Density-matrix conditions for a seven-site cluster with 11 bonds in the Hubbard model

The seven sites have one orbital each, and the 11 bonds are 1–2–…–7, 1–5, 1–6, 2–6, 3–6 and 4–6. The Hamiltonian is H = −t Σ hᵢⱼ + U Σ nᵢ↑nᵢ↓, where hᵢⱼ = Σσ (c†ᵢσ cⱼσ + h.c.) hops along a bond. Here t = 1 and U = 4, so energies are in units of t.

We bound E₀, the lowest energy of this finite lattice model with six electrons and any spin, by minimizing ⟨H⟩ under conditions that every two-electron density matrix obeys. The dual solutions are verified in interval arithmetic.

Bounds are rounded outwards (lower ones down, upper ones up). Gaps, gains and their percentages come from the printed numbers, and those marked ≤ are rounded up.

The one-electron levels are −3.537, −0.618 (twice), −0.307, 1.618 (twice) and 1.843, so six free electrons close a shell below a gap of 0.311. The best determinant found, with Sᶻ = 1, gives E₀ ≤ −5.519 and a Lanczos vector of spin 1 over 1225 determinants gives E₀ ≤ −6.275, a correlation energy of 0.756.

Averaged over spin rotations and the 10 permutations of the sites that preserve H, the one- and two-electron density matrices have 103 distinct entries, which fix ⟨H⟩ and are tied by ⟨Σnᵢ⟩ = 6 and ⟨c†c(Σnᵢ − 6)⟩ = 0. Condition D asks for ⟨A†A⟩ ≥ 0 for every combination A of products cc, which gives blocks of 28 singlet and 21 triplet pairs. Alone, it lets all 15 electron pairs take the ground state of two electrons with the one-body terms divided by 5. That energy is at least −1.1956 for a singlet and −0.8310 for a triplet, so E₀ ≥ 15×(−1.1956) = −17.9340. This puts 5.44 electrons in one orbital.

Q does the same for c†c†, and G for c†c less a constant, with 49 charge and 49 spin operators. T1 and T2 ask for ⟨A†A + AA†⟩ ≥ 0 with A made of ccc or of c†cc, in which three-electron terms cancel; T2 has 343 spin-½ and 147 spin-3/2 operators. Symmetry splits the blocks further.

conditions | largest block | seconds | E₀ ≥ | gap/correlation energy
DQ | 18 | 0.05 | −7.551 | 169%
DG | 29 | 0.1 | −6.869 | 79%
DQG | 29 | 0.1 | −6.825 | 73%
DQG + T1 | 60 | 0.3 | −6.614 | 45%
DQG + T2 terms within a bond | 44 | 0.2 | −6.817 | 72%
DQG + T2 terms on any two sites | 77 | 0.3 | −6.769 | 65%
DQG + T1 + T2 | 185 | 2.4 | −6.493 | 29%

The optima found violate the missing conditions by these lowest eigenvalues, for A with a unit vector of coefficients over distinct products of spin orbitals.

optimum | Q (singlet, triplet) | G (charge, spin) | T1 (spin ½, 3/2) | T2 (spin ½, 3/2)
D | −1.8, −1.8 | −1.4, −11 | −1.9, −1.9 | −11, −11
DQ | imposed | −0.14, −0.17 | −0.080, −0.054 | −0.24, −0.22
DG | −0.082, ≥ 0 | imposed | −0.12, −0.013 | −0.12, −0.045
DQG | imposed | imposed | −0.042, −0.014 | −0.059, −0.044
DQG + T1 | imposed | imposed | imposed | −0.025, −0.025

A most violated T2 operator at the DQG optimum has 10%, 55% and 35% of its weight on one, two and three sites. Of the 0.332 that T1 and T2 gain together, T1 alone brings 64% and T2 within bonds 2%. Taking one block out of DQG lowers its unrounded bound by 0.257 for D's singlets, 0.226 for G's spin block, 0.043 for Q's singlets, 0.024 for G's charge block and 0.023 for D's triplets, and by under 0.001 for Q's triplets. Some of the uncertified optimal moments compare with the symmetry-averaged trial state's as follows.

moment | DQ | DQG | all five | trial state
⟨n₁⟩ | 0.861 | 0.869 | 0.873 | 0.878
⟨n₆⟩ | 0.760 | 0.730 | 0.711 | 0.687
⟨n₇⟩ | 0.933 | 0.923 | 0.924 | 0.925
⟨n₁↑n₁↓⟩ | 0.028 | 0.048 | 0.063 | 0.075
⟨n₆↑n₆↓⟩ | 0.022 | 0.051 | 0.070 | 0.074
⟨n₇↑n₇↓⟩ | 0.008 | 0.011 | 0.012 | 0.011
⟨h₁₂⟩ | 0.820 | 0.771 | 0.771 | 0.766
⟨h₁₆⟩ | 0.677 | 0.701 | 0.715 | 0.733
⟨h₆₇⟩ | 0.733 | 0.688 | 0.662 | 0.620
⟨S₁·S₂⟩ | −0.271 | −0.171 | −0.159 | −0.155
⟨S₁·S₆⟩ | −0.150 | −0.090 | −0.085 | −0.077
⟨S₆·S₇⟩ | −0.293 | −0.146 | −0.113 | −0.065
natural occupation 2 | 1.371 | 1.350 | 1.355 | 1.370
natural occupation 3 | 1.371 | 1.350 | 1.355 | 1.370
natural occupation 4 | 1.059 | 1.012 | 1.004 | 0.996
natural occupation 5 | 0.100 | 0.153 | 0.157 | 0.160

As the electron number N varies, the first three rungs give these lower bounds.

N | best determinant | trial spin | E₀ ≤ | DQ | DG | DQG | last gap/correlation energy
2 | −6.36132 | 0 | −6.55546 | −6.55547 | −6.55547 | −6.55547 | ≤0.01%
3 | −6.501 | 1/2 | −6.808 | −7.166 | −6.908 | −6.908 | 33%
4 | −6.658 | 1 | −7.026 | −7.608 | −7.213 | −7.207 | 49%
5 | −6.696 | 3/2 | −7.110 | −7.833 | −7.372 | −7.347 | 57%
6 | −5.519 | 1 | −6.275 | −7.551 | −6.869 | −6.825 | 73%
7 | −3.685 | 1/2 | −4.699 | −6.322 | −5.449 | −5.369 | 66%
8 | −1.012 | 0 | −2.307 | −3.746 | −3.051 | −2.644 | 26%